Raising a lower bound with T1 and T2 operators, a few at a time: 8 electrons in 6 orbitals of nitryl chloride with its N–O4 bond stretched to 1.30 Å

Nitryl chloride (ClNO₂, SMILES Cl[N+](=O)[O-], with its heavy atoms numbered from the left), with its N–O4 bond stretched from 1.16 to 1.30 Å. It lies in the xy plane. Bond lengths in Å: N–O3 1.16. We keep 8 electrons in 6 delocalized RHF/6-31G* orbitals, named by their main parts, and freeze the other 32. Filled in the mean field: 1 = s(O4) + σ(N–O4), 2 = s(O4) − σ(N–O4), 3 = πz(N–O3), 4 = p(O4). Empty: 5 = πz*(O3–N–O4), 6 = σ*(N–O4).

Let a_p and b_p remove an up and a down electron from orbital p, and E_pq = a_p†a_q + b_p†b_q. Then H = Σ h_pq E_pq + ½ Σ (pq|rs) (E_pq E_rs − δ_qr E_ps) is defined by these rounded integrals, with h_pq = h_qp and (pq|rs) = (qp|rs) = (rs|pq). Any others are set to zero. That can drop small repulsion integrals, apart from their mean field, which we add to h. With that and the rounding, this H is only a model of the active space. Energies are in millihartree.
h11 = −5321, h22 = −4492, h33 = −3158, h44 = −4319, h55 = −3385, h66 = −3954, h12 = 44, h14 = 24, h16 = 404, h24 = −17, h26 = −79, h35 = 425, h46 = 12
(11|11) = 774, (11|22) = 646, (11|33) = 341, (11|44) = 678, (11|55) = 480, (11|66) = 733, (22|22) = 697, (22|33) = 307, (22|44) = 637, (22|55) = 440, (22|66) = 640, (33|33) = 624, (33|44) = 275, (33|55) = 523, (33|66) = 381, (44|44) = 745, (44|55) = 400, (44|66) = 629, (55|55) = 549, (55|66) = 512, (66|66) = 750
(12|12) = 140, (13|13) = 6, (14|14) = 111, (15|15) = 28, (16|16) = 136, (23|23) = 9, (24|24) = 59, (25|25) = 36, (26|26) = 129, (35|35) = 152, (36|36) = 9, (45|45) = 8, (46|46) = 34, (56|56) = 30
(11|12) = −48, (11|16) = −104, (11|24) = 4, (11|26) = −10, (11|35) = −104, (22|12) = 52, (22|16) = −25, (22|24) = 5, (22|26) = 63, (22|35) = −91, (33|12) = −74, (33|14) = −12, (33|16) = 42, (33|26) = −79, (33|35) = 74, (33|46) = −6, (44|12) = 74, (44|16) = −126, (44|24) = 5, (44|26) = 71, (44|35) = −68, (55|12) = −68, (55|16) = 26, (55|26) = −75, (55|35) = −36, (55|46) = −4, (66|12) = −60, (66|16) = −70, (66|24) = 4, (66|26) = −23, (66|35) = −110
(12|16) = −38, (12|26) = 113, (12|35) = 31, (13|15) = −10, (13|23) = −6, (13|25) = 8, (13|36) = 6, (13|56) = −10, (14|24) = 52, (14|35) = −6, (14|46) = −39, (15|23) = 5, (15|36) = −8, (15|56) = 8, (16|26) = −62, (16|35) = −18, (23|25) = −15, (23|36) = −8, (23|56) = 13, (24|46) = −6, (25|36) = 12, (25|56) = −21, (26|35) = 33, (36|56) = −14

E₀ is the lowest energy of this finite-basis H for 8 electrons with total spin 0. ⟨H⟩ is linear in the moments γ_pq = ⟨E_pq⟩ and Γ(pq|rs) = ⟨E_pq E_rs⟩ − δ_qr γ_ps, the spin-free one- and two-electron reduced density matrices (RDMs). As H is real, we can take the state to be real, with γ_pq = γ_qp and Γ(pq|rs) = Γ(rs|pq) = Γ(qp|sr). Minimizing ⟨H⟩ over all values of the moments that meet a chosen set of necessary conditions is a semidefinite program, and gives a lower bound (the variational 2-RDM method, or bootstrap).

Our operators are the excitations E_pq, the triplet excitations M_pq = √6 b_p†a_q, the singlet pairs S_pq = b_q a_p + b_p a_q, the triplet pairs T_pq = √6 a_q a_p, the hole pairs S† and T†, and c_p = √2 a_p and c†. The square roots only clear fractions. Averaging a state over all directions of its spin leaves γ and Γ unchanged, so we always do so, for trial states too. Then γ and Γ determine the averages of our operators' products, through ⟨a_p†a_q⟩ = γ_pq/2, ⟨a_p†b_r†b_s a_q⟩ = [2Γ(pq|rs) + Γ(ps|rq)]/6 and ⟨a_p†a_r†a_s a_q⟩ = [Γ(pq|rs) − Γ(ps|rq)]/6, and the same with a and b exchanged.

The N-representability conditions that we impose are:
- Sum rules, two for the number of electrons and one for the total spin: Σ γ_pp = 8, Σ_r Γ(pq|rr) = 7γ_pq and Σ_r Γ(pr|rq) = −2γ_pq.
- The square O†O has ⟨O†O⟩ ≥ 0 for every real combination O of the operators in a chosen basis, so that their moment matrix ⟨A†B⟩ is positive semidefinite. It has a block for each type of operator, and the constant 1 counts as type E. Complete blocks give the P (S, T), Q (S†, T†) and G (E, M) conditions.

For a cubic operator O, the three-body terms cancel in the anticommutator {O†, O} = O†O + OO†, which we take as its square. So ⟨{O†, O}⟩ ≥ 0 is one more condition on the same moments (Erdahl). Cubic operators in the basis get blocks of their own, with entries ⟨{A†, B}⟩. The blocks Ec and Ma hold the products E_pq c_r (spin 1/2) and M_pq a_r (spin 3/2), and if complete they give the T2 condition. Sc and Ta hold S_pq c_r (spin 1/2) and T_pq a_r (spin 3/2), and give T1. Not all are independent, as S_pq c_r + S_qr c_p + S_rp c_q = 0. As in the T2′ condition, block Ec can also take linear operators L′ and L″, through ⟨(O + L′)†(O + L′) + (O + L″)(O + L″)†⟩ ≥ 0. We still write this as ⟨{O†, O}⟩, counting L′ and L″ among O's terms and marking them, as in c1′ and c1″.

This H is small enough to diagonalize, so we do that first. To make a trial state, we take the main kets of the exact lowest state, and optimize and round their amplitudes. This trial state, which we don't normalize, gives an upper bound. In its kets, pq creates the singlet pair a_p†b_q† + a_q†b_p†, and pp creates a_p†b_p†.
ψ = 1000|11 22 33 44⟩ − 161|11 22 44 55⟩ − 70|11 33 44 66⟩ − 43|22 33 44 66⟩ − 30|12 33 44 66⟩ − 27|11 22 35 44⟩ − 23|11 22 33 66⟩ − 23|11 33 44 55⟩ + 15|11 23 44 56⟩ + 12|11 44 55 66⟩ − 8|13 22 44 56⟩ − 8|22 33 44 55⟩ + 7|22 44 55 66⟩ − 6|11 26 35 44⟩ − 6|16 22 33 44⟩ − 5|11 22 33 55⟩ + 5|12 44 55 66⟩ + 4|11 22 55 66⟩ − 2|11 22 44 66⟩ + 2|12 35 44 66⟩ + 2|16 33 44 55⟩ + 2|22 35 44 66⟩ + |11 35 44 66⟩
Its energy is U ≈ −20901.450, and its correlation energy, counted from its first ket, is 47. The orbitals hold 1.99, 1.99, 1.95, 2.00, 0.05 and 0.02 electrons. By the gap we mean U minus the lower bound, and by a gain or loss a rise or fall of the lower bound. We also use E₀ to judge our progress and decide when to stop.

We start with every linear and quadratic operator in the basis. The bound is then −20903.754.

At each step we look for single operators or small groups that would rule out the current minimizer, and shortlist them, mainly by cheap estimates that use ψ. We try each candidate by solving again, and keep the one that raises the bound most per operator. Those that we show or work through are picked afterwards: the winner, and a sample that favours large gains and violations. Choices are made before rounding, and ties or very near ties are broken arbitrarily. Gains, losses and computed bounds follow from the rounded gaps, so a very small gain or loss shows as zero. Moments, matrix entries, weights and other diagnostics are each rounded from unrounded values, so they can disagree in the last digits, or show as zero when small. Numbers are computed in floating point unless they are called proved. Proved bounds are rounded outwards, and the windows between them come from the printed numbers, as do percentages. By the minimizer we mean the optimal moments, taken near their analytic centre if they aren't unique.

The dual solution is a certificate: it writes ⟨H⟩ as the bound plus nonnegative terms, such as weighted squares. A term's slack is its value in ψ, so the slacks add up to the gap and show where the bound, or ψ, falls short. In a tight certificate, an operator's square can therefore have a large weight only if the operator nearly annihilates ψ. A certificate's split into squares isn't unique, so squares that we quote in different places can come from different splits. If a square averages to −v at the minimizer, forcing it up to zero should raise the bound by about kv²/2, where k is its stiffness. A new operator often gains more than that, since it allows other squares too. One extra solve gives the stiffness of every square: 1/k = gᵀ(∇²Φ)⁻¹g, where g is the gradient of that average with respect to the independent moments, and Φ = −μ Σ log det is the interior-point solver's barrier, summed over the blocks and scalar inequalities, at the central path's point with μ = gap/200.

Step 1. The gap is 2.304. We try 13 candidates, and show 7.
Terms with most slack, taking at most one from each block: the square of E56 − 0.93 E23 + 0.55 E32 − 0.49 E65 + … with weight 35 has 0.8; the square of T35† + 0.55 T16† − 0.1 T12† − 0.04 T26† + … with weight 113 has 0.30.
(a) The minimizer has Γ(55|66) = 0.013 (0.003 in ψ) and Γ(66|66) = 0.0203 (0.0180 in ψ). For A = M65a6,
⟨{A†, A}⟩ = 3γ66 − Γ(55|66) − 2Γ(56|65) − 3Γ(66|66) = −0.0009
So O = A has ⟨{O†, O}⟩ = −0.00090, against 0.00065 in ψ.
Adding M65a6 would give the enlarged matrix the lowest eigenvalue −0.00087, whose eigenvector's square has stiffness 38000, which suggests a gain of 0.014. It gains 0.009.
(b) The minimizer has Γ(23|56) = −0.023 (−0.017 in ψ; coefficient 26 in ⟨H⟩, counting every term with this moment) and Γ(22|55) = 0.110 (0.105 in ψ). For A = M22a6, B = M23a5, C = M21a6 and D = M32a5,
⟨{A†, A}⟩ = 3γ22 − 3Γ(22|22) − Γ(22|66) − 2Γ(26|62) = 0.0064
⟨{A†, B}⟩ = Γ(23|65) − Γ(25|63) = −0.0002, ⟨{B†, B}⟩ = 3γ22 − 2Γ(22|33) − 2Γ(22|55) − Γ(23|32) − Γ(25|52) + Γ(33|55) − Γ(35|53) = 0.003
⟨{A†, C}⟩ = −3Γ(12|22) + Γ(12|66) − Γ(16|62) = 0.0148, ⟨{B†, C}⟩ = Γ(13|65) − Γ(15|63) = 0.000, ⟨{C†, C}⟩ = 3γ22 − 2Γ(11|22) + Γ(11|66) − Γ(12|21) − Γ(16|61) − 2Γ(22|66) − Γ(26|62) = 0.035
⟨{A†, D}⟩ = −2Γ(23|56) − Γ(26|53) = 0.030, ⟨{B†, D}⟩ = −3Γ(23|23) = −0.021, ⟨{C†, D}⟩ = 0, ⟨{D†, D}⟩ = 3γ33 − 2Γ(22|33) + Γ(22|55) − Γ(23|32) − Γ(25|52) − 2Γ(33|55) − Γ(35|53) = 0.19
So O = A − 0.5B − 0.4C − 0.2D has ⟨{O†, O}⟩ = −0.0075, against 0.0011 in ψ.
Adding M21a6, M22a6, M23a5 and M32a5 would give eigenvalue −0.0054 and stiffness 50000, so we expect 0.73. They gain 0.527.
Gains from other candidates: E31c6, E32c6, E36c1 and E56c6 → 0.166; M13a6, M23a6 and M33a5 → 0.062; M21a6, M22a6 and M32a5 → 0.161; M22a5, M23a6, M32a6 and M33a5 → 0.228; M22a6, M23a5 and M32a5 → 0.104.
We keep M21a6, M22a6, M23a5 and M32a5. The new certificate has M32a5 in the square of M22a6 − 0.77 M23a5 − 0.37 M21a6 − 0.24 M32a5, with weight 83, and its cross terms with M32a5 supply 40 of the coefficient 66 of Γ(26|53) in ⟨H⟩.

Step 2. The gap is 1.777. We try 30 candidates, and show 10.
Slack in each block or other part of the certificate, leaving out any that rounds to zero: E 0.79, M 0.28, S 0.05, S† 0.38, T† 0.17, Ma 0.11.
(a) The minimizer has Γ(22|55) = 0.114 (0.105 in ψ) and Γ(13|56) = 0.014 (0.008 in ψ; coefficient −20 in ⟨H⟩). For A = M12a6, B = M23a5, C = M21a6 and D = M32a5,
⟨{A†, A}⟩ = 3γ11 − 2Γ(11|22) − 2Γ(11|66) − Γ(12|21) − Γ(16|61) + Γ(22|66) − Γ(26|62) = 0.0167
⟨{A†, B}⟩ = 0, ⟨{B†, B}⟩ = 3γ22 − 2Γ(22|33) − 2Γ(22|55) − Γ(23|32) − Γ(25|52) + Γ(33|55) − Γ(35|53) = 0.0035
⟨{A†, C}⟩ = −3Γ(12|12) = −0.02092, ⟨{B†, C}⟩ = Γ(13|65) − Γ(15|63) = 0.0002, ⟨{C†, C}⟩ = 3γ22 − 2Γ(11|22) + Γ(11|66) − Γ(12|21) − Γ(16|61) − 2Γ(22|66) − Γ(26|62) = 0.0336
⟨{A†, D}⟩ = −2Γ(13|56) − Γ(16|53) = −0.0232, ⟨{B†, D}⟩ = −3Γ(23|23) = −0.0177, ⟨{C†, D}⟩ = 0, ⟨{D†, D}⟩ = 3γ33 − 2Γ(22|33) + Γ(22|55) − Γ(23|32) − Γ(25|52) − 2Γ(33|55) − Γ(35|53) = 0.184
So O = A + 0.8B + 0.6C + 0.2D has ⟨{O†, O}⟩ = −0.0015, against 0.0023 in ψ.
Adding M12a6 would give eigenvalue −0.0017 and stiffness 110000, so we expect 0.16. It gains 0.228.
(b) The minimizer has Γ(66|66) = 0.0200 (0.0180 in ψ) and Γ(36|63) = −0.0176 (−0.0189 in ψ; coefficient 9 in ⟨H⟩). For A = M63a6 and B = M62a5,
⟨{A†, A}⟩ = 3γ66 − Γ(33|66) − 2Γ(36|63) − 3Γ(66|66) = 0.0025
⟨{A†, B}⟩ = Γ(23|56) − Γ(26|53) = −0.039, ⟨{B†, B}⟩ = 3γ66 + Γ(22|55) − 2Γ(22|66) − Γ(25|52) − Γ(26|62) − 2Γ(55|66) − Γ(56|65) = 0.19
So O = A + 0.2B has ⟨{O†, O}⟩ = −0.0055, against 0.0018 in ψ.
Adding M62a5 and M63a6 would give eigenvalue −0.0053 and stiffness 9400, so we expect 0.13. They gain 0.103, though neither helps alone.
(c) The minimizer has Γ(55|66) = 0.012 (0.003 in ψ) and Γ(66|66) = 0.0200 (0.0180 in ψ). For A = M65a6,
⟨{A†, A}⟩ = 3γ66 − Γ(55|66) − 2Γ(56|65) − 3Γ(66|66) = −0.0015
So O = A has ⟨{O†, O}⟩ = −0.0015, against 0.00065 in ψ.
Adding M65a6 would give eigenvalue −0.0015 and stiffness 21000, so we expect 0.024. It gains 0.018.
Gains from other candidates: M11a6 → 0.029; M13a5 → 0.031; M31a5 → 0.030; M51a3 → 0.033; M53a6, M61a6 and M62a6 → 0.277; M62a6 → 0.004; S12c6, S22c6 and S44c6 → 0.126.
We keep M12a6, which takes two electrons from s(O4) − σ(N–O4) and σ*(N–O4) and puts one into s(O4) + σ(N–O4). Since M12a6 puts an electron into the nearly full s(O4) + σ(N–O4), and its adjoint puts an electron into the nearly full s(O4) − σ(N–O4), both nearly annihilate ψ, and its square averages to only 0.016 there. The new certificate has M12a6 in the square of M23a5 − 0.96 M22a6 + 0.79 M21a6 + 0.77 M12a6 + 0.34 M32a5, with weight 55, and its cross terms with M12a6 supply −29 of the coefficient −36 of Γ(16|53) in ⟨H⟩.

Step 3. The gap is 1.549. We try 30 candidates, and show 6.
The off-diagonal moments that lower the minimizer's energy most, relative to ψ, are γ35 = −0.0459 (−0.0441 in ψ; coefficient 850 in ⟨H⟩), Γ(26|35) = −0.066 (−0.053 in ψ; coefficient 66 in ⟨H⟩), Γ(35|53) = −0.005 (0.000 in ψ; coefficient 152 in ⟨H⟩) and Γ(26|33) = 0.005 (0.001 in ψ; coefficient −158 in ⟨H⟩).
The minimizer has Γ(66|66) = 0.0198 (0.0180 in ψ) and Γ(23|56) = −0.025 (−0.017 in ψ; coefficient 26 in ⟨H⟩). For A = M62a6, B = M61a6 and C = M53a6,
⟨{A†, A}⟩ = 3γ66 − Γ(22|66) − 2Γ(26|62) − 3Γ(66|66) = 0.000
⟨{A†, B}⟩ = −Γ(12|66) − 2Γ(16|62) = 0.000, ⟨{B†, B}⟩ = 3γ66 − Γ(11|66) − 2Γ(16|61) − 3Γ(66|66) = 0.001
⟨{A†, C}⟩ = −2Γ(23|56) − Γ(26|53) = 0.034, ⟨{B†, C}⟩ = −2Γ(13|56) − Γ(16|53) = −0.020, ⟨{C†, C}⟩ = 3γ55 − 2Γ(33|55) + Γ(33|66) − Γ(35|53) − Γ(36|63) − 2Γ(55|66) − Γ(56|65) = 0.19
So O = A − 0.5B − 0.2C has ⟨{O†, O}⟩ = −0.010, against 0.0016 in ψ.
Adding M53a6, M61a6 and M62a6 would give eigenvalue −0.0083 and stiffness 15000, so we expect 0.52. They gain 0.343, and separately they gain 0.004, 0.051 and 0.009.
Other candidates:
add | lowest eigenvector of the enlarged matrix | eigenvalue −v | eigenvector's square in ψ | k | kv²/2 | gain
E32c5, E66c6, c6′ | 0.7 c6′ − 0.7 E66c6 + 0.1 E32c5 | −0.0020 | 0.00073 | 140000 | 0.28 | 0.181
M31a5 | 0.6 M21a6 + 0.6 M12a6 − 0.5 M22a6 − 0.1 M31a5 + … | −0.0012 | 0.0011 | 140000 | 0.10 | 0.130
M44a5 | M44a5 | −0.0021 | 0 | 12000 | 0.026 | 0.036
M53a6, M62a6 | M62a6 − 0.2 M53a6 − 0.1 M22a6 − 0.1 M23a5 + … | −0.0065 | 0.0019 | 14000 | 0.30 | 0.210
M63a5 | 0.6 M23a5 − 0.5 M22a6 + 0.4 M21a6 + 0.2 M63a5 + … | −0.00021 | 0.00051 | 510000 | 0.011 | 0.028
We keep M31a5, which takes two electrons from s(O4) + σ(N–O4) and πz*(O3–N–O4) and puts one into πz(N–O3). The new certificate has M31a5 in the square of M23a5 + 0.98 M21a6 + 0.94 M12a6 − 0.12 M31a5 + …, with weight 49, and its cross terms with M31a5 supply 23 of the coefficient 26 of Γ(23|56) in ⟨H⟩.

Step 4. The gap is 1.419. We try 30 candidates, and show 9.
Terms with most slack: the square of E16 − 0.91 E26 + 0.47 E33 + 0.39 E55 + … with weight 223 has 0.27; the square of M11 − 0.42 M12 + 0.38 M66 + 0.35 M26 + … with weight 122 has 0.13.
(a) The minimizer has Γ(23|56) = −0.024 (−0.017 in ψ; coefficient 26 in ⟨H⟩) and Γ(66|66) = 0.0197 (0.0180 in ψ). For A = M62a6 and B = M53a6,
⟨{A†, A}⟩ = 3γ66 − Γ(22|66) − 2Γ(26|62) − 3Γ(66|66) = −0.0002
⟨{A†, B}⟩ = −2Γ(23|56) − Γ(26|53) = 0.031, ⟨{B†, B}⟩ = 3γ55 − 2Γ(33|55) + Γ(33|66) − Γ(35|53) − Γ(36|63) − 2Γ(55|66) − Γ(56|65) = 0.20
So O = A − 0.2B has ⟨{O†, O}⟩ = −0.0046, against 0.0031 in ψ.
Adding M53a6 and M62a6 would give eigenvalue −0.0056 and stiffness 12000, so we expect 0.19. They gain 0.155, and separately they gain 0.005 and 0.003.
(b) The minimizer has Γ(66|66) = 0.0197 (0.0180 in ψ) and Γ(23|56) = −0.024 (−0.017 in ψ; coefficient 26 in ⟨H⟩). For A = M62a6, B = M61a6 and C = M53a6,
⟨{A†, A}⟩ = 3γ66 − Γ(22|66) − 2Γ(26|62) − 3Γ(66|66) = 0.000
⟨{A†, B}⟩ = −Γ(12|66) − 2Γ(16|62) = 0.001, ⟨{B†, B}⟩ = 3γ66 − Γ(11|66) − 2Γ(16|61) − 3Γ(66|66) = 0.001
⟨{A†, C}⟩ = −2Γ(23|56) − Γ(26|53) = 0.031, ⟨{B†, C}⟩ = −2Γ(13|56) − Γ(16|53) = −0.019, ⟨{C†, C}⟩ = 3γ55 − 2Γ(33|55) + Γ(33|66) − Γ(35|53) − Γ(36|63) − 2Γ(55|66) − Γ(56|65) = 0.20
So O = A − 0.6B − 0.2C has ⟨{O†, O}⟩ = −0.010, against 0.0016 in ψ.
Adding M53a6, M61a6 and M62a6 would give eigenvalue −0.0074 and stiffness 13000, so we expect 0.36. They gain 0.274, and separately they gain 0.005, 0.036 and 0.003.
(c) The minimizer has Γ(22|66) = 0.0131 (0.0150 in ψ). For A = S12c6, B = S22c6 and C = S44c6,
⟨{A†, A}⟩ = 4 − 2γ11 − 2γ22 − 2γ66 + 2Γ(11|22) + Γ(11|66) + 2Γ(12|21) + Γ(22|66) = 0.008
⟨{A†, B}⟩ = −4γ12 + 4Γ(12|22) + 2Γ(12|66) = 0.0139, ⟨{B†, B}⟩ = 8 − 8γ22 − 4γ66 + 4Γ(22|22) + 4Γ(22|66) = 0.016
⟨{A†, C}⟩ = 4Γ(14|24) = −0.007, ⟨{B†, C}⟩ = 4Γ(24|24) = 0.017, ⟨{C†, C}⟩ = 8 − 8γ44 − 4γ66 + 4Γ(44|44) + 4Γ(44|66) = 0.07
So O = A − 0.9B + 0.3C has ⟨{O†, O}⟩ = −0.011, against 0.0062 in ψ.
Adding S12c6, S22c6 and S44c6 would give eigenvalue −0.0060 and stiffness 12000, so we expect 0.22. They gain 0.181, though none of them helps alone.
Gains from other candidates: M11a2 → 0.018; M11a6 → 0.042; M13a5 → 0.061; M21a2 → 0.028; M61a6 → 0.036; M62a5 and M63a6 → 0.113.
We keep M53a6, M61a6 and M62a6.

Step 5. The gap is 1.145. We try 29 candidates, and show 7.
(a) The minimizer has Γ(55|66) = 0.010 (0.003 in ψ) and Γ(36|36) = 0.011 (−0.005 in ψ; coefficient 9 in ⟨H⟩). For A = M63a5, B = M53a6 and C = M35a6,
⟨{A†, A}⟩ = 3γ66 + Γ(33|55) − 2Γ(33|66) − Γ(35|53) − Γ(36|63) − 2Γ(55|66) − Γ(56|65) = 0.0029
⟨{A†, B}⟩ = −3Γ(56|56) = −0.0094, ⟨{B†, B}⟩ = 3γ55 − 2Γ(33|55) + Γ(33|66) − Γ(35|53) − Γ(36|63) − 2Γ(55|66) − Γ(56|65) = 0.195
⟨{A†, C}⟩ = 3Γ(36|36) = 0.034, ⟨{B†, C}⟩ = −3Γ(35|35) = 0.941, ⟨{C†, C}⟩ = 3γ33 − 2Γ(33|55) − 2Γ(33|66) − Γ(35|53) − Γ(36|63) + Γ(55|66) − Γ(56|65) = 5.78
So O = A + 0.3B − 0.06C has ⟨{O†, O}⟩ = −0.0023, against 0.0022 in ψ.
Adding M35a6 and M63a5 would give eigenvalue −0.0036 and stiffness 10000, so we expect 0.065. They gain 0.122, and separately they gain 0.013 and 0.023.
(b) The minimizer has Γ(22|55) = 0.110 (0.105 in ψ) and Γ(36|63) = −0.0176 (−0.0189 in ψ; coefficient 9 in ⟨H⟩). For A = M33a6, B = M23a5, C = M32a5 and D = M53a6,
⟨{A†, A}⟩ = 3γ33 − 3Γ(33|33) − Γ(33|66) − 2Γ(36|63) = 0.01133
⟨{A†, B}⟩ = −2Γ(23|65) − Γ(25|63) = 0.00255, ⟨{B†, B}⟩ = 3γ22 − 2Γ(22|33) − 2Γ(22|55) − Γ(23|32) − Γ(25|52) + Γ(33|55) − Γ(35|53) = 0.0048
⟨{A†, C}⟩ = Γ(23|56) − Γ(26|53) = −0.0363, ⟨{B†, C}⟩ = −3Γ(23|23) = −0.0234, ⟨{C†, C}⟩ = 3γ33 − 2Γ(22|33) + Γ(22|55) − Γ(23|32) − Γ(25|52) − 2Γ(33|55) − Γ(35|53) = 0.1860
⟨{A†, D}⟩ = 3γ35 − 3Γ(33|35) − 2Γ(35|66) − Γ(36|65) = 0.0290, ⟨{B†, D}⟩ = −3Γ(25|65) = −0.0035, ⟨{C†, D}⟩ = 0, ⟨{D†, D}⟩ = 3γ55 − 2Γ(33|55) + Γ(33|66) − Γ(35|53) − Γ(36|63) − 2Γ(55|66) − Γ(56|65) = 0.195
So O = A + 0.6B + 0.3C − 0.14D has ⟨{O†, O}⟩ = −0.0011, against 0.0024 in ψ.
Adding M33a6 would give eigenvalue −0.0014 and stiffness 7700, so we expect 0.008. It gains 0.014.
Gains from other candidates: M11a6 → 0.045; M13a5 → 0.040; M51a5 → 0.006; M52a3 → 0.040; S12c6, S22c6 and S44c6 → 0.014.
We keep M35a6 and M63a5.

Step 6. The gap is 1.023. We try 30 candidates, and show 8.
Terms with most slack: the square of E16 + 0.61 E35 − 0.61 E26 + 0.48 E33 + … with weight 187 has 0.20; the square of S11† + 0.7 S12† − 0.7 S35† − 0.58 S33† + … with weight 79 has 0.09.
add | eigenvector | −v | in ψ | k | kv²/2 | gain
M11a2 | 0.5 M11a2 + 0.5 M23a5 − 0.4 M22a6 + 0.4 M21a6 + … | −0.00021 | 0.00023 | 260000 | 0.006 | 0.010
M11a6 | 0.9 M11a6 + 0.4 M21a6 + 0.2 M12a6 + 0.1 M23a5 + … | −0.0010 | 0.00031 | 140000 | 0.070 | 0.075
M13a5 | 0.6 M13a5 − 0.6 M63a5 − 0.3 M53a6 − 0.2 M61a6 + … | −0.0017 | 0.0011 | 10000 | 0.014 | 0.026
M33a6 | 0.8 M33a6 + 0.4 M23a5 − 0.4 M62a6 + 0.2 M61a6 + … | −0.0026 | 0.00028 | 11000 | 0.037 | 0.054
M51a5 | 0.6 M63a5 + 0.5 M22a6 − 0.3 M21a6 − 0.3 M51a5 + … | −0.00041 | 0.00066 | 91000 | 0.008 | 0.014
M52a3 | 0.8 M23a5 + 0.4 M63a5 + 0.3 M12a6 + 0.03 M52a3 + … | −0.00045 | 0.00037 | 120000 | 0.012 | 0.029
M52a5 | 0.6 M52a5 + 0.4 M61a6 + 0.4 M22a6 − 0.3 M62a6 + … | −0.0020 | 0.0013 | 6800 | 0.014 | 0.035
S12c6, S22c6, S44c6 | 0.8 S12c6 − 0.6 S22c6 + 0.2 S44c6 | −0.0014 | 0.0026 | 16000 | 0.016 | 0.013
We keep M11a6, which takes two electrons from s(O4) + σ(N–O4) and σ*(N–O4) and puts one into s(O4) + σ(N–O4).

Step 7. The gap is 0.948. We try 29 candidates, and show 9.
(a) For A = M11a6, B = M31a5 and C = M61a2,
⟨{A†, A}⟩ = 3γ11 − 3Γ(11|11) − Γ(11|66) − 2Γ(16|61) = 0.00594
⟨{A†, B}⟩ = −2Γ(13|56) − Γ(16|53) = −0.0144, ⟨{B†, B}⟩ = 3γ33 − 2Γ(11|33) + Γ(11|55) − Γ(13|31) − Γ(15|51) − 2Γ(33|55) − Γ(35|53) = 0.170
⟨{A†, C}⟩ = −3Γ(16|26) = −0.1799, ⟨{B†, C}⟩ = −2Γ(25|36) − Γ(26|35) = 0.115, ⟨{C†, C}⟩ = 3γ66 + Γ(11|22) − 2Γ(11|66) − Γ(12|21) − Γ(16|61) − 2Γ(22|66) − Γ(26|62) = 5.94
So O = A + 0.06B + 0.03C has ⟨{O†, O}⟩ = −0.00021, against 0.00024 in ψ.
Adding M61a2 would give eigenvalue −0.00071 and stiffness 110000, so we expect 0.028. It gains 0.063.
(b) The minimizer has Γ(25|56) = 0.0022 (0.0006 in ψ; coefficient −42 in ⟨H⟩) and Γ(55|55) = 0.0550 (0.0516 in ψ). For A = M62a6, B = M55a6, C = M61a6 and D = M53a6,
⟨{A†, A}⟩ = 3γ66 − Γ(22|66) − 2Γ(26|62) − 3Γ(66|66) = 0.00451
⟨{A†, B}⟩ = −2Γ(25|56) − Γ(26|55) = −0.00508, ⟨{B†, B}⟩ = 3γ55 − 3Γ(55|55) − Γ(55|66) − 2Γ(56|65) = 0.0070
⟨{A†, C}⟩ = −Γ(12|66) − 2Γ(16|62) = 0.00036, ⟨{B†, C}⟩ = −2Γ(15|56) − Γ(16|55) = 0.0024, ⟨{C†, C}⟩ = 3γ66 − Γ(11|66) − 2Γ(16|61) − 3Γ(66|66) = 0.0048
⟨{A†, D}⟩ = −2Γ(23|56) − Γ(26|53) = 0.0246, ⟨{B†, D}⟩ = −3Γ(35|55) + Γ(35|66) − Γ(36|65) = −0.0270, ⟨{C†, D}⟩ = −2Γ(13|56) − Γ(16|53) = −0.0144, ⟨{D†, D}⟩ = 3γ55 − 2Γ(33|55) + Γ(33|66) − Γ(35|53) − Γ(36|63) − 2Γ(55|66) − Γ(56|65) = 0.198
So O = A + 0.5B − 0.5C − 0.1D has ⟨{O†, O}⟩ = −0.00086, against 0.0016 in ψ.
Adding M55a6 would give eigenvalue −0.0015 and stiffness 13000, so we expect 0.015. It gains 0.030.
Gains from other candidates: M31a3 → 0.004; M32a3 → 0.053; M32a3, M52a5 and M55a6 → 0.063; M33a6 → 0.053; M43a5 → 0.002; M52a3 → 0.026; M52a5 → 0.037.
We keep M61a2, which takes two electrons from s(O4) + σ(N–O4) and s(O4) − σ(N–O4) and puts one into σ*(N–O4).

Step 8. The gap is 0.885. We try 29 candidates, and show 8.
add | eigenvector | −v | in ψ | k | kv²/2 | gain
M31a3 | 0.6 M11a6 + 0.5 M63a5 − 0.4 M62a6 + 0.2 M31a3 + … | −0.00025 | 0.00062 | 150000 | 0.005 | 0.011
M32a3 | 0.6 M62a6 + 0.5 M32a3 − 0.3 M22a6 − 0.3 M61a6 + … | −0.0019 | 0.00083 | 16000 | 0.029 | 0.043
M33a6 | 0.8 M33a6 + 0.4 M23a5 − 0.4 M62a6 + 0.2 M61a6 + … | −0.0025 | 0.00032 | 9900 | 0.031 | 0.036
M51a5 | 0.5 M63a5 − 0.4 M62a6 − 0.4 M51a5 − 0.3 M21a6 + … | −0.00057 | 0.00057 | 59000 | 0.010 | 0.016
M52a5 | 0.5 M52a5 − 0.4 M62a6 + 0.4 M22a6 + 0.4 M61a6 + … | −0.0017 | 0.0011 | 6600 | 0.010 | 0.025
M55a6 | 0.6 M62a6 + 0.5 M55a6 − 0.4 M61a6 − 0.3 M23a5 + … | −0.0011 | 0.00030 | 15000 | 0.009 | 0.022
M64a6 | 0.8 M63a5 − 0.3 M62a6 + 0.3 M22a6 − 0.1 M64a6 + … | −0.00010 | 0.00079 | 78000 | <0.001 | 0.001
S12c6, S22c6, S44c6 | 0.8 S12c6 − 0.6 S22c6 + 0.2 S44c6 | −0.0018 | 0.0027 | 16000 | 0.026 | 0.023
We keep M32a3, which takes two electrons from s(O4) − σ(N–O4) and πz(N–O3) and puts one into πz(N–O3). The new certificate has M32a3 in the square of M11a6 + 0.87 M62a6 + 0.46 M21a6 + 0.38 M32a3 + …, with weight 35.

Step 9. The gap is 0.842. We try 29 candidates, and show 4.
Slack by part: E 0.32, M 0.07, S 0.05, S† 0.19, T† 0.08, Ma 0.13.
Gains from some candidates: M13a5 → 0.020; M31a3 → 0.010; M52a3 → 0.026; S12c6, S22c6 and S44c6 → 0.009.
A larger group can help where its members can't. So when progress is slow, we may also add many of a block's operators at once, and repeatedly drop those that the certificate needs least. Of the groups along the way that are small enough for one step (never over 14) and keep over 15% of the gain that the pruning starts with, we take the one that gains most per operator. Blocks that are hardly violated or lack fewer than four operators are left out. A dash means that the operators added gain too little to be worth pruning, or that pruning left no such group. In blocks Ec, Ma and Sc the pruning starts from only 64 of the missing operators.
block | lowest eigenvalue if complete | missing operators | gain from all | group left by pruning | its gain | per operator
Ec | −0.0054 | 228 | 0.786 | – | – | –
Ma | −0.0063 | 76 | 0.597 | M13a5, M51a3, M52a3 | 0.157 | 0.052
Sc | −0.0054 | 90 | 0.277 | S22c1, S33c2, S44c1, S44c2, S55c2, S66c1, S66c2 | 0.086 | 0.012
We keep M13a5, M51a3 and M52a3.

Step 10. The gap is 0.685. We try 29 candidates, and show 6.
Terms with most slack: the square of E26 − 0.82 E16 + 0.34 E35 + 1.11 + … with weight 269 has 0.16; the square of S33† + 0.82 S35† − 0.23 S12† − 0.19 S16† + … with weight 82 has 0.07; the square of M12 + 0.63 M22 − 0.59 M11 − 0.38 M16 + … with weight 59 has 0.05.
Gains from some candidates: M11a2 → 0.025; M21a2 → 0.016; M22a5 and M65a6 → 0.004; M31a3 → 0.012; M52a5 → 0.021; M65a6 → 0.002.
We again add many operators at once and prune them. In blocks Ec, Ma and Sc the pruning starts from only 64 of the missing operators.
block | lowest eigenvalue if complete | missing operators | gain from all | group left by pruning | its gain | per operator
Ec | −0.0043 | 228 | 0.629 | – | – | –
Ma | −0.0061 | 73 | 0.440 | M23a6, M25a6, M31a6, M32a6, M34a5, M41a6, M42a6, M43a5, M51a6, M52a6, M53a4, M61a4, M62a4, M63a6 | 0.088 | 0.0063
Sc | −0.0044 | 90 | 0.222 | S12c6, S22c6, S44c6, S55c6 | 0.035 | 0.0088
We keep M11a2, which takes two electrons from s(O4) + σ(N–O4) and s(O4) − σ(N–O4) and puts one into s(O4) + σ(N–O4).

Step 11. The gap is 0.660. We try 29 candidates, and show 9.
(a) The minimizer has Γ(55|66) = 0.0060 (0.0027 in ψ). For A = M65a6,
⟨{A†, A}⟩ = 3γ66 − Γ(55|66) − 2Γ(56|65) − 3Γ(66|66) = −0.00015
So O = A has ⟨{O†, O}⟩ = −0.00015, against 0.00065 in ψ.
Adding M65a6 would give eigenvalue −0.00015 and stiffness 21000, so we expect less than 0.001. It gains 0.000.
(b) The minimizer has Γ(12|22) = 0.00334 (0.00312 in ψ; coefficient 104 in ⟨H⟩). For A = M11a2, B = M21a2, C = M13a5 and D = M61a2,
⟨{A†, A}⟩ = 3γ11 − 3Γ(11|11) − Γ(11|22) − 2Γ(12|21) = 0.00097
⟨{A†, B}⟩ = 3γ12 − 3Γ(11|12) − 3Γ(12|22) = −0.00205, ⟨{B†, B}⟩ = 3γ22 − Γ(11|22) − 2Γ(12|21) − 3Γ(22|22) = 0.0047
⟨{A†, C}⟩ = Γ(13|25) − Γ(15|23) = 0.00066, ⟨{B†, C}⟩ = 0, ⟨{C†, C}⟩ = 3γ11 − 2Γ(11|33) − 2Γ(11|55) − Γ(13|31) − Γ(15|51) + Γ(33|55) − Γ(35|53) = 0.0028
⟨{A†, D}⟩ = 3γ16 − 3Γ(11|16) − Γ(12|26) − 2Γ(16|22) = 0.034, ⟨{B†, D}⟩ = 3γ26 − 2Γ(11|26) − Γ(12|61) − 3Γ(22|26) = −0.007, ⟨{C†, D}⟩ = 0, ⟨{D†, D}⟩ = 3γ66 + Γ(11|22) − 2Γ(11|66) − Γ(12|21) − Γ(16|61) − 2Γ(22|66) − Γ(26|62) = 5.93
So O = A + 0.4B − 0.2C − 0.005D has ⟨{O†, O}⟩ = −0.00023, against 0.000094 in ψ.
Adding M21a2 would give eigenvalue −0.00054 and stiffness 150000, so we expect 0.022. It gains 0.031.
Gains from other candidates: M31a3 → 0.025; M33a6 → 0.007; M41a4 → 0.009; M42a4 → 0.019; M52a5 → 0.019; M55a6 → 0.007; M64a6 → 0.001.
We keep M21a2, which takes two electrons from s(O4) + σ(N–O4) and s(O4) − σ(N–O4) and puts one into s(O4) − σ(N–O4).

Step 12. The gap is 0.629. We try 37 candidates, and show 8.
Slack by part: E 0.27, M 0.07, S 0.03, S† 0.12, T† 0.03, Ma 0.11.
add | eigenvector | −v | in ψ | k | kv²/2 | gain
M31a3 | 0.6 M63a5 + 0.4 M31a3 + 0.3 M21a2 − 0.3 M32a3 + … | −0.00030 | 0.00046 | 100000 | 0.005 | 0.011
M42a4 | 0.7 M32a3 + 0.4 M42a4 − 0.3 M62a6 − 0.2 M22a6 + … | −0.00057 | 0.00033 | 54000 | 0.009 | 0.015
M43a4, M53a5, M63a6 | 0.7 M43a4 + 0.6 M53a5 + 0.4 M63a6 | −0.00024 | 0.000069 | 200000 | 0.006 | 0.009
M51a5 | 0.5 M51a5 + 0.5 M61a6 − 0.4 M63a5 − 0.3 M11a6 + … | −0.00036 | 0.00046 | 71000 | 0.005 | 0.006
M52a5 | 0.6 M32a3 − 0.5 M52a5 − 0.4 M62a6 − 0.3 M22a6 + … | −0.00079 | 0.00057 | 31000 | 0.010 | 0.015
M64a6 | 0.5 M63a5 − 0.5 M62a6 − 0.3 M32a3 − 0.1 M64a6 + … | −0.00011 | 0.00062 | 65000 | <0.001 | 0.001
M65a6 | M65a6 | −0.00030 | 0.00065 | 22000 | 0.001 | 0.001
S12c6, S22c6, S44c6 | 0.8 S12c6 − 0.6 S22c6 + 0.2 S44c6 | −0.00025 | 0.0026 | 15000 | <0.001 | 0.001
We keep M42a4, which takes two electrons from s(O4) − σ(N–O4) and p(O4) and puts one into p(O4). The new certificate has M42a4 in the square of M32a3 + 0.66 M23a5 − 0.59 M11a2 + 0.54 M42a4 + 0.54 M12a6 + …, with weight 26, and its cross terms with M42a4 supply −30 of the coefficient −78 of Γ(14|46) in ⟨H⟩.

Step 13. The gap is 0.614. We try 34 candidates, and show 8.
add | eigenvector | −v | in ψ | k | kv²/2 | gain
M11a4 | 0.5 M13a5 + 0.5 M11a2 + 0.4 M12a6 − 0.08 M11a4 + … | −0.000038 | 0.00015 | 630000 | <0.001 | 0.001
M31a3 | 0.5 M63a5 + 0.4 M31a3 − 0.3 M32a3 + 0.3 M21a2 + … | −0.00031 | 0.00034 | 170000 | 0.008 | 0.016
M33a6 | 0.6 M33a6 + 0.5 M63a5 + 0.4 M23a5 + 0.3 M62a6 + … | −0.00052 | 0.00039 | 39000 | 0.005 | 0.012
M41a4 | 0.5 M62a6 − 0.4 M61a6 − 0.3 M63a5 + 0.1 M41a4 + … | −0.000055 | 0.00025 | 1600000 | 0.002 | 0.006
M42a6 | 0.7 M62a6 − 0.3 M61a6 + 0.3 M22a6 − 0.09 M42a6 + … | −0.000045 | 0.00032 | 89000 | <0.001 | 0.001
M44a6 | 0.6 M62a6 + 0.5 M11a6 − 0.4 M32a3 − 0.09 M44a6 + … | −0.000031 | 0.00022 | 660000 | <0.001 | 0.002
M55a6 | 0.6 M63a5 − 0.5 M11a6 − 0.4 M55a6 + 0.4 M23a5 + … | −0.00020 | 0.00041 | 44000 | 0.001 | 0.006
S12c6, S22c6, S44c6 | 0.8 S12c6 − 0.6 S22c6 + 0.2 S44c6 | −0.00013 | 0.0026 | 15000 | <0.001 | 0.000
We keep M31a3, which takes two electrons from s(O4) + σ(N–O4) and πz(N–O3) and puts one into πz(N–O3).

Step 14. The gap is 0.598. We try 35 candidates, and show 8.
add | eigenvector | −v | in ψ | k | kv²/2 | gain
M11a4 | 0.5 M13a5 + 0.4 M11a2 + 0.4 M12a6 − 0.09 M11a4 + … | −0.000044 | 0.00019 | 420000 | <0.001 | 0.001
M12a3, M21a3, M42a3 | 0.8 M12a3 + 0.5 M21a3 + 0.1 M42a3 | −0.000050 | 0.00085 | 23000 | <0.001 | 0.000
M21a4 | 0.6 M13a5 − 0.5 M21a6 + 0.3 M12a6 + 0.03 M21a4 + … | −0.000034 | 0.00018 | 1400000 | 0.001 | 0.002
M33a6 | 0.6 M33a6 + 0.5 M63a5 + 0.4 M23a5 + 0.3 M62a6 + … | −0.00047 | 0.00033 | 46000 | 0.005 | 0.013
M43a5 | 0.6 M63a5 + 0.4 M23a5 − 0.3 M32a3 + 0.3 M43a5 + … | −0.00018 | 0.00052 | 9000 | <0.001 | 0.002
M51a5 | 0.5 M32a3 − 0.4 M31a3 + 0.3 M21a6 + 0.3 M51a5 + … | −0.00018 | 0.00053 | 130000 | 0.002 | 0.006
M55a6 | 0.5 M63a5 + 0.5 M23a5 − 0.3 M55a6 − 0.3 M11a6 + … | −0.00019 | 0.00028 | 97000 | 0.002 | 0.008
M64a6 | 0.5 M63a5 − 0.4 M32a3 − 0.3 M62a6 − 0.1 M64a6 + … | −0.000047 | 0.00048 | 170000 | <0.001 | 0.001
We keep M33a6, which takes two electrons from πz(N–O3) and σ*(N–O4) and puts one into πz(N–O3). The new certificate has M33a6 in the square of M23a5 + 0.76 M11a2 + 0.71 M12a6 + 0.52 M33a6 − 0.35 M31a5 + …, with weight 32, and its cross terms with M33a6 supply −12 of the coefficient −20 of Γ(13|56) in ⟨H⟩.

In tables, O combines the new operators, and perhaps some already in the basis, so that its square has a negative average at the minimizer.

Steps 15 and 16, showing only what we keep:
step | gap | add | O | ⟨{O†, O}⟩ | in ψ | gain
15 | 0.585 | M44a6 | (no short one found with round coefficients and a sizeable violation) | – | – | 0.017
16 | 0.568 | M41a4 | (no short one found with round coefficients and a sizeable violation) | – | – | 0.008

Step 17. The gap is 0.560. We try 25 candidates, and show 6.
Gains from some candidates: M12a3, M21a3 and M33a5 → 0.001; M21a4 → 0.002; M23a6, M31a6 and M32a6 → 0.006; M43a5 → 0.004; M54a5 → 0.002; S12c6, S22c6 and S44c6 → 0.001.
We again add many operators at once and prune them. In blocks Ec, Ma and Sc the pruning starts from only 64 of the missing operators.
block | lowest eigenvalue if complete | missing operators | gain from all | group left by pruning | its gain | per operator
Ec | −0.0043 | 228 | 0.505 | – | – | –
Ma | −0.0050 | 66 | 0.315 | M11a5, M12a3, M13a6, M15a6, M21a3, M22a5, M23a6, M25a6, M32a6, M61a3, M62a5, M63a6 | 0.151 | 0.013
Sc | −0.0043 | 90 | 0.174 | S22c1, S33c2, S44c1, S44c2, S55c2, S66c1, S66c2 | 0.065 | 0.0093
We keep M11a5, M12a3, M13a6, M15a6, M21a3, M22a5, M23a6, M25a6, M32a6, M61a3, M62a5 and M63a6.

Steps 18 to 25, showing only what we keep:
step | gap | add | O | ⟨{O†, O}⟩ | in ψ | gain
18 | 0.409 | M61a5 | M63a6 + 0.13 M62a5 − 0.05 M61a5 − 0.012 M25a6 − 0.008 M61a3 + 0.003 M15a6 | −0.000094 | 0.00014 | 0.026
19 | 0.383 | M22a3 | (no short one found with round coefficients and a sizeable violation) | – | – | 0.020
20 | 0.363 | M65a6 | M65a6 + 0.9 M63a6 + 0.1 M62a5 + 0.01 M15a6 − 0.01 M25a6 | −0.0018 | 0.00081 | 0.022
21 | 0.341 | M11a3 | (no short one found with round coefficients and a sizeable violation) | – | – | 0.012
22 | 0.329 | M31a2 | M11a3 + 0.44 M21a3 − 0.2 M11a5 + 0.06 M31a2 − 0.008 M61a3 | −0.000066 | 0.00059 | 0.010
23 | 0.319 | M43a6 | (no short one found with round coefficients and a sizeable violation) | – | – | 0.005
24 | 0.314 | M43a5 | M63a5 + 0.8 M43a5 + 0.28 M53a6 − 0.04 M35a6 | −0.0013 | 0.0022 | 0.004
25 | 0.310 | M31a6 | (no short one found with round coefficients and a sizeable violation) | – | – | 0.005

At step 22 we also tried adding many operators at once and pruning them, but got no better small group. With 44 operators added, the bound is −20901.755 and the gap is 0.305. We stop here, after trying two more steps and undoing them, because they gain little per operator. The first one's best candidate, M41a3, would gain only 0.003. Adding many operators at once and pruning them gives no better small group.

To judge what completing one block would gain, we can add up kv²/2 over the negative eigenvectors that it would have at the last minimizer:
block | lowest eigenvalue | Σ kv²/2 | gain
Ec | −0.0025 | 0.24 | 0.251
Ma | −0.0016 | 0.039 | 0.060
Sc | −0.0012 | 0.010 | 0.035
Ta | 0.0002 | 0 | 0.000
Completing every cubic block would leave a gap of 0.053.

To see which of the first 18 choices still matter, we take each out of the final basis in turn:
operators | gain when added | loss if removed now
M21a6, M22a6, M23a5, M32a5 | 0.527 | 0.307
M12a6 | 0.228 | 0.070
M31a5 | 0.130 | 0.068
M53a6, M61a6, M62a6 | 0.274 | 0.162
M35a6, M63a5 | 0.122 | 0.194
M11a6 | 0.075 | 0.024
M61a2 | 0.063 | 0.077
M32a3 | 0.043 | 0.036
M13a5, M51a3, M52a3 | 0.157 | 0.175
M11a2 | 0.025 | 0.009
M21a2 | 0.031 | 0.014
M42a4 | 0.015 | 0.013
M31a3 | 0.016 | 0.014
M33a6 | 0.013 | 0.014
M44a6 | 0.017 | 0.007
M41a4 | 0.008 | 0.016
M11a5, M12a3, M13a6, M15a6, M21a3, M22a5, M23a6, M25a6, M32a6, M61a3, M62a5, M63a6 | 0.151 | 0.251
M61a5 | 0.026 | 0.014

The sum-of-squares certificate for the conditions that we chose, rounded to rational numbers and verified in exact arithmetic, proves E₀ ≥ −20901.756. These are some of its main squares:
weight | operator | slack
112 | M11a6 − 0.53 M32a3 + 0.27 M62a6 − 0.21 M21a2 + … | 0.015
98 | M21a6 − 0.66 M13a5 − 0.42 M22a6 + 0.35 M63a5 + … | 0.011
78 | M63a6 + 0.55 M11a3 + 0.46 M22a5 + 0.4 M11a5 + … | 0.019
72 | M23a5 + 0.61 M12a6 + 0.52 M63a5 + 0.41 M13a5 + … | 0.014
25 | M11a5 + 0.88 M22a5 − 0.87 M12a3 − 0.74 M21a3 + … | 0.005
11 | M13a5 − 0.89 M63a5 + 0.86 M11a2 + 0.77 M12a6 + … | 0.005
Since M13a5 puts an electron into the nearly full s(O4) + σ(N–O4), and its adjoint puts an electron into the nearly full πz(N–O3), both nearly annihilate ψ, and its square averages to only 0.0017 there.

With the trial state, we have proved −20901.756 ≤ E₀ ≤ −20901.449, a window of 0.307, or 0.65% of ψ's correlation energy. Our earlier diagonalization gave E₀ ≈ −20901.492, so the lower bound is off by 0.264 and the upper by 0.043.